Bounds on ground-state correlations in the spinless model with two repulsions on the two-leg ladder at n = 1/2

Spinless fermions move on an infinite one-dimensional lattice with sites A and B in each cell. Each cell's bonds, with the far end's cell offset in brackets, are of three types:
  α (legs): A–A(1), B–B(1), with t = 1, V = 3
  β (rungs): A–B, with t = 0.5, V = 1.5
  γ (farther pairs): A–B(1), B–A(1), with t = 0, V = 2.25
Each site has five bonds.

  H = Σ_bonds [−t T_ij + V q_i q_j],

with T_ij = c†_i c_j + h.c. and q_i = n_i − ½. There are n = 1/2 fermions per site, or 1 per cell, and e is the ground-state energy per site. What can be proved about ⟨q(A0) q(B1)⟩ and ⟨T(A0,A1)⟩ and about other local means, in any ground state averaged over the translations and point symmetries of H? Sites are named by position, so B1 is site B of cell 1.

Bounds and proved ranges are rounded outwards (lower ends down, upper ends up), and a tiny safety margin can shift even round values. Percentages and ratios come from the printed numbers.

Averaging also over the particle–hole symmetry changes none of the means bounded here. The state's expectation values (moments) have the given density, and obey four more kinds of constraint. Minimizing and maximizing a mean over all symmetric moments that do so is a semidefinite program, whose dual certifies the range.

Positivity: ⟨O†O⟩ ≥ 0 for every O on one bond, and for all linear combinations of the following. Operators are taken from windows: those of radius 0 to 8, counted in bonds, around the sites A0 B1 hold 2, 8, 12, 16, …, 32 and 36 sites. The largest supplies c_i. That of radius 5 supplies n_i; c†_i c_j; c_i c_j; q_i c_j. Here a pair i, j is a bond. Adjoints are included. Positivity is also imposed for all O on the sites A0 B0 A1 B1 A2 B2. These involve 494 moments and give e ≥ −1.3052.

Energy: a ground state lies below every trial state. Uncorrelated sites, filled at random, have energy 0. A Hartree–Fock state in a doubled cell (densities that differ by up to 0.90 on equivalent sites) gives e ≤ −1.2850. A matrix-product state of bond dimension 16 gives e ≤ −1.2867. So the moments' energy is held below −1.2867.

Stationarity: ⟨[H, O]⟩ = 0 for every number-conserving O. A search among O of low degree gave five independent equations with no new moments, raising the bound to −1.3044.

Stability: the state is a ground state of H − μN for some chemical potential μ, so ⟨O†[H − μN, O]⟩ ≥ 0. This is imposed for linear combinations of one-site operators from the window of radius 5. Particle–hole symmetry allows μ = 0, so they may add or remove particles. For Hermitian O it is the sum rule ⟨[O, [H, O]]⟩ ≥ 0:
  O = q(A0) gives 0.5⟨T(A0,B0)⟩ + 2⟨T(A0,A1)⟩ ≥ 0.

The table has the proved ranges as constraints are added, and then as some are weakened again.
constraints | ⟨q(A0) q(B1)⟩ | ⟨T(A0,A1)⟩ | seconds
single bonds and energy | −0.2500 to 0.2500 | −0.464 to 1.000 | <0.1
positivity and energy | −0.2220 to −0.1491 | 0.247 to 0.467 | 6
+ stationarity | −0.2078 to −0.1580 | 0.289 to 0.433 | 6
+ stability | −0.2078 to −0.1580 | 0.289 to 0.433 | 6
no energy ceiling | −0.2292 to 0.1610 | −0.001 to 0.625 | 5
no energy ceiling and no stability | −0.2292 to 0.2500 | −0.633 to 0.625 | 4
For ⟨q(A0) q(B1)⟩, stationarity narrows the range by 32%. With no ceiling it is 7.8 times as wide, and there stability cuts 19% of the range. For ⟨T(A0,A1)⟩, stationarity narrows the range by 35%. With no ceiling it is 4.3 times as wide, and there stability cuts 50% of the range.

With all constraints, the proved ranges are these, beside uncertified values.
mean | bonds apart | proved range | best trial state | mean field
⟨T(A0,A1)⟩ | 1 | 0.289 to 0.433 | 0.314 | 0.308
⟨T(A0,B0)⟩ | 1 | −0.024 to 0.045 | 0.000005 | 0.000
⟨T(A0,B2)⟩ | 2 | −0.063 to 0.042 | 0.000 | 0.000
⟨T(A0,A3)⟩ | 3 | −0.151 to 0.081 | −0.019 | −0.016
⟨T(A0,B4)⟩ | 4 | −0.121 to 0.125 | 0.000 | 0.000
⟨q(A0) q(B1)⟩ | 1 | −0.2078 to −0.1580 | −0.2001 | −0.2013
⟨q(A0) q(B0)⟩ | 1 | 0.156 to 0.208 | 0.200 | 0.201
⟨q(A0) q(A1)⟩ | 1 | −0.229 to −0.201 | −0.224 | −0.225
⟨q(A0) q(B2)⟩ | 2 | 0.150 to 0.211 | 0.200 | 0.201
⟨q(A0) q(A2)⟩ | 2 | 0.154 to 0.209 | 0.199 | 0.201
⟨q(A0) q(A3)⟩ | 3 | −0.212 to −0.130 | −0.199 | −0.201
⟨q(A0) q(B3)⟩ | 3 | −0.213 to −0.128 | −0.199 | −0.201
⟨q(A0) q(B4)⟩ | 4 | 0.106 to 0.213 | 0.199 | 0.201

The ranges prove, for instance, ⟨q(A0) q(B0)⟩ > ⟨q(A0) q(B1)⟩ and ⟨q(A0) q(B0)⟩ > ⟨q(A0) q(A1)⟩. They exclude none of the mean-field values. The energy itself is known to 1.4% of the 1.2867 gained over the uncorrelated sites: −1.3044 ≤ e ≤ −1.2867.